Is Seidl's plan optimal for two electrons with a softened Coulomb repulsion?

On a continuous line, the unit cells from x = 0 to 12 have constant densities ρ = A 0.1, B 0.2, C 0.3, D 0.3, E 0.3, F 0.2, G 0.1, H 0.1, J 0.1, K 0.1, L 0.1, M 0.1. Pairs at distance d repel with w = 1/√(d² + 25). V is the least mean repulsion of any plan, a joint distribution of the 2 positions with density ρ.

Bounds on V are rounded outwards (lower ones down, upper ones up), and percentages come from the printed numbers. Numbers after “at least” are rounded down, and those after “within” up, as is the constant κ.

With ∫xρ = 10 and ∫x²ρ ≈ 68.67, the mean d² of a pair is at most 2(68.67 − 100/2) ≈ 37.3, which would need a fixed centre of mass. As w is falling and convex in d², V ≥ 0.126.

The running totals of ρ are 0.1, 0.3, 0.6, 0.9, 1.2, 1.4, 1.5, 1.6, 1.7, 1.8, 1.9, 2. Seidl's plan puts particles where they reach t and t + 1, for t uniform in (0, 1), moving linearly through
t | positions | repulsion, at the unrounded positions
0 | 0, 4.33 | 0.151
0.1 | 1, 4.67 | 0.161
0.2 | 1.5, 5 | 0.164
0.3 | 2, 5.5 | 0.164
0.4 | 2.33, 6 | 0.161
0.5 | 2.67, 7 | 0.151
0.6 | 3, 8 | 0.141
0.7 | 3.33, 9 | 0.132
0.8 | 3.67, 10 | 0.124
0.9 | 4, 11 | 0.116
1 | 4.33, 12 | 0.109
Integrating over t gives V ≤ 0.14451866. The plan would be optimal if w were convex in d, but w is concave below d ≈ 3.54. The tangent at d = 6.37 stays under w down to 0, and using it on that stretch makes w convex and gives V ≥ 0.14160723. The two differ because neighbours come within 3.50.

A plan on cell centres becomes a continuous one, with the same distances, when all particles slide together across their cells. This one gives V ≤ 0.14431:
probability | cells | d | repulsion, rounded
0.1 | AF | 5 | 0.14142
0.1 | BF | 4 | 0.15617
0.1 | BG | 5 | 0.14142
0.1 | CH | 5 | 0.14142
0.1 | CJ | 6 | 0.12804
0.1 | CK | 7 | 0.11625
0.1 | DE | 1 | 0.19612
0.1 | DL | 7 | 0.11625
0.1 | DM | 8 | 0.10600
0.1 | EE | 0 | 0.20000

For a lower bound, take any plan and round each coordinate up or down at random, independently and without bias, to a mesh of spacing h. That adds a variance of h²/6 on average, so if w″ ≤ κ the repulsion rises by at most κh²/6 for each pair. Here w″ peaks at d² = 37.5, and κ = 0.00162 suffices. Whatever the plan, each cell's weight goes equally to its ends, giving node occupations m. So for any potential u on the nodes, the rounded plan costs at least the mesh bound, Σmu + min(repulsion − Σu), minimized over all their configurations. For h = 1, with an optimal u rounded:
x = 0, 1, 2, 3, 4, 5, 6, 7, 8, 9, 10, 11, 12: m = 0.05, 0.15, 0.25, 0.3, 0.3, 0.25, 0.15, 0.1, 0.1, 0.1, 0.1, 0.1, 0.05; u = 0.03931, 0.05406, 0.06881, 0.08221, 0.094, 0.09012, 0.07536, 0.06061, 0.04721, 0.03383, 0.02204, 0.01025, 0
Rounded down, Σmu is 0.131368 and the minimum is 0.011991, with particles at 0 and 5.

Finer meshes, with upper bounds from sliding plans across cells of side h (the best of which stands for V in gap/V), give
h | nodes | mesh bound | κh²/6, rounded up | V ≥ | V ≤ | gap/V | time
1 | 13 | 0.14335 | 0.00027 | 0.14308 | 0.14431 | 0.86% | 0.02 s
1/2 | 25 | 0.14356 | 0.00007 | 0.14349 | 0.14387 | 0.26% | 0.01 s
1/4 | 49 | 0.143647 | 0.000017 | 0.143630 | 0.143717 | 0.061% | 0.02 s
1/8 | 97 | 0.1436633 | 0.0000043 | 0.1436590 | 0.1436830 | 0.017% | 0.04 s
1/16 | 193 | 0.1436696 | 0.0000011 | 0.1436685 | 0.1436728 | 0.0030% | 0.09 s
1/32 | 385 | 0.14367035 | 0.00000027 | 0.14367008 | 0.14367115 | 0.00074% | 0.3 s

In the finest mesh plan, particles can coincide, and the centre of mass has variance 2.3, against 3.0 in Seidl's. A particle's mean distance to its nearest neighbour, by its cell, is (uncertified)
cell | A | B | C | D | E | F | G | H | J | K | L | M
Seidl's plan | 4.00 | 3.54 | 4.08 | 6.00 | 4.97 | 3.54 | 4.00 | 4.67 | 5.33 | 6.00 | 6.67 | 7.33
mesh plan | 4.50 | 4.24 | 5.44 | 6.35 | 1.21 | 4.24 | 4.50 | 5.15 | 5.81 | 6.48 | 7.15 | 7.81

The best of these bounds are 0.14367008 ≤ V ≤ 0.14367115, so Seidl's plan is too high by at least 0.58%. Changing the range in w = 1/√(d² + s), and taking the better of the mesh h = 1/16 and the bounds from Seidl's plan:
s | V ≥ | V ≤ | Seidl's plan | which is
2.25 | 0.2073 | 0.2074 | 0.2074 | optimal, as the tangent at d = 1.91 leaves w unchanged at all its distances
9 | 0.180128 | 0.180137 | 0.180137 | within 0.0050%, but not proved optimal
64 | 0.10491 | 0.10492 | 0.10665 | too high by at least 1.6%
225 | 0.06241 | 0.06242 | 0.06326 | too high by at least 1.3%